Local energies for hard-core bosons on a ring of eight sites

The bonds ⟨ij⟩ are 1–2, 1–8, 2–3, 3–4, 4–5, 5–6, 6–7, 7–8. N bosons, at most one to a site, have H = Σ [V nᵢnⱼ − t(bᵢ†bⱼ + bⱼ†bᵢ)]. Enclose the lowest eigenvalue E₀ for
  (a) N = 5; t = 2; V = 3
  (b) N = 5; t = 3; V = −1
  (c) N = 5; t = 2; V = 1

Bounds are rounded outwards (lower ones down, upper ones up). Percentages come from the rounded numbers as printed.

(a) No off-diagonal element is positive, so by Perron–Frobenius some ground state is nonnegative and has every symmetry. Up to the site permutations (1 2 3 4 5 6 7 8) and (1 3)(4 8)(5 7), the amplitudes (with their weights) are ψ₁ on 11111000 (8), ψ₂ on 11110100 (16), ψ₃ on 11101100 (16), ψ₄ on 11101010 (8), ψ₅ on 11011010 (8). The weight w counts the configurations that share an amplitude. H is symmetric for the squared norm Σ wψ², and ⟨H⟩ = Σ wψ(Hψ)/Σ wψ². On the amplitudes, H acts as
  (Hψ)₁ = 12ψ₁ − 4ψ₂
  (Hψ)₂ = −2ψ₁ + 7ψ₂ − 2ψ₃ − 2ψ₄
  (Hψ)₃ = −2ψ₂ + 7ψ₃ − 2ψ₄ − 2ψ₅
  (Hψ)₄ = −4ψ₂ − 4ψ₃ + 6ψ₄ − 4ψ₅
  (Hψ)₅ = −4ψ₃ − 4ψ₄ + 2ψ₅
The row sums are 8, 1, 1, −6, −6, so E₀ ≥ −6 (Gershgorin).

For any positive ψ, the lowest level is a weighted average of the entry-by-entry ratios Hψ/ψ, as the overlap of ψ with that nonnegative ground state shows. So the least ratio is a lower bound (Barta), while ⟨H⟩ is an upper bound. ψ = (1, 2, 3, 5, 6) gives Hψ = (4, −4, −5, −14, −20), with ratios of about 4, −2, −1.67, −2.8, −3.33. The least gives E₀ ≥ −10/3 ≥ −3.3334, and ⟨H⟩ = (32 − 128 − 240 − 560 − 960)/(8 + 64 + 144 + 200 + 288) = −29/11 ≤ −2.6363.

ψ = (2, 4, 6, 11, 14) gives Hψ = (8, −10, −16, −30, −40), with ratios of about 4, −2.5, −2.67, −2.73, −2.86. The least gives E₀ ≥ −20/7 ≥ −2.8572, and ⟨H⟩ = (128 − 640 − 1536 − 2640 − 4480)/(32 + 256 + 576 + 968 + 1568) = −1146/425 ≤ −2.6964.

ψ = (6, 20, 32, 59, 77) gives Hψ = (−8, −54, −88, −162, −210), with ratios of about −1.33, −2.7, −2.75, −2.75, −2.73. The least gives E₀ ≥ −11/4 = −2.75, and ⟨H⟩ = (−384 − 17280 − 45056 − 76464 − 129360)/(288 + 6400 + 16384 + 27848 + 47432) ≤ −2.7304.

Hence −2.75 ≤ E₀ ≤ −2.7304, a gap of 0.22% of the trial energy's depth below the best unsymmetrized configuration (at 6). Numerically (uncertified) E₀ ≈ −2.7309, so the lower bound has 97% of the slack.

(b) Now
  (Hψ)₁ = −4ψ₁ − 6ψ₂
  (Hψ)₂ = −3ψ₁ − 6ψ₂ − 3ψ₃ − 3ψ₄
  (Hψ)₃ = −3ψ₂ − 6ψ₃ − 3ψ₄ − 3ψ₅
  (Hψ)₄ = −6ψ₂ − 6ψ₃ − 2ψ₄ − 6ψ₅
  (Hψ)₅ = −6ψ₃ − 6ψ₄ − 8ψ₅
The row sums are −10, −15, −15, −20, −20, so E₀ ≥ −20.

ψ = (2, 3, 4, 5, 6) gives Hψ = (−26, −51, −66, −88, −102), with ratios −13, −17, −16.5, −17.6, −17. The least gives E₀ ≥ −88/5 = −17.6, and ⟨H⟩ = (−416 − 2448 − 4224 − 3520 − 4896)/(32 + 144 + 256 + 200 + 288) = −1938/115 ≤ −16.8521.

ψ = (4, 7, 9, 12, 14) gives Hψ = (−58, −117, −153, −204, −238), with ratios of about −14.5, −16.71, −17, −17, −17. The least gives E₀ ≥ −17, and ⟨H⟩ = (−1856 − 13104 − 22032 − 19584 − 26656)/(128 + 784 + 1296 + 1152 + 1568) = −2601/154 ≤ −16.8896.

ψ = (15, 31, 42, 56, 66) gives Hψ = (−246, −525, −711, −946, −1116), with ratios of about −16.4, −16.94, −16.93, −16.89, −16.91. The least gives E₀ ≥ −525/31 ≥ −16.9355, and ⟨H⟩ = (−29520 − 260400 − 477792 − 423808 − 589248)/(1800 + 15376 + 28224 + 25088 + 34848) ≤ −16.9055.

Hence −16.9355 ≤ E₀ ≤ −16.9055, a gap of 0.23% of the trial energy's depth below the best unsymmetrized configuration (at −4). Numerically E₀ ≈ −16.9060, so the lower bound has 98% of the slack.

(c) Now
  (Hψ)₁ = 4ψ₁ − 4ψ₂
  (Hψ)₂ = −2ψ₁ + ψ₂ − 2ψ₃ − 2ψ₄
  (Hψ)₃ = −2ψ₂ + ψ₃ − 2ψ₄ − 2ψ₅
  (Hψ)₄ = −4ψ₂ − 4ψ₃ + 2ψ₄ − 4ψ₅
  (Hψ)₅ = −4ψ₃ − 4ψ₄ − 2ψ₅
The row sums are 0, −5, −5, −10, −10, so E₀ ≥ −10.

ψ = (1, 2, 3, 4, 5) gives Hψ = (−4, −14, −19, −32, −38), with ratios of about −4, −7, −6.33, −8, −7.6. The least gives E₀ ≥ −8, and ⟨H⟩ = (−32 − 448 − 912 − 1024 − 1520)/(8 + 64 + 144 + 128 + 200) = −123/17 ≤ −7.2352.

ψ = (3, 7, 9, 14, 17) gives Hψ = (−16, −45, −67, −104, −126), with ratios of about −5.33, −6.43, −7.44, −7.43, −7.41. The least gives E₀ ≥ −67/9 ≥ −7.4445, and ⟨H⟩ = (−384 − 5040 − 9648 − 11648 − 17136)/(72 + 784 + 1296 + 1568 + 2312) = −2741/377 ≤ −7.2705.

ψ = (10, 27, 40, 62, 77) gives Hψ = (−68, −197, −292, −452, −562), with ratios of about −6.8, −7.30, −7.3, −7.29, −7.30. The least gives E₀ ≥ −73/10 = −7.3, and ⟨H⟩ = (−5440 − 85104 − 186880 − 224192 − 346192)/(800 + 11664 + 25600 + 30752 + 47432) ≤ −7.2930.

Hence −7.3 ≤ E₀ ≤ −7.2930, a gap of 0.075% of the trial energy's depth below the best unsymmetrized configuration (at 2). Numerically E₀ ≈ −7.29326, so the lower bound has 96% of the slack.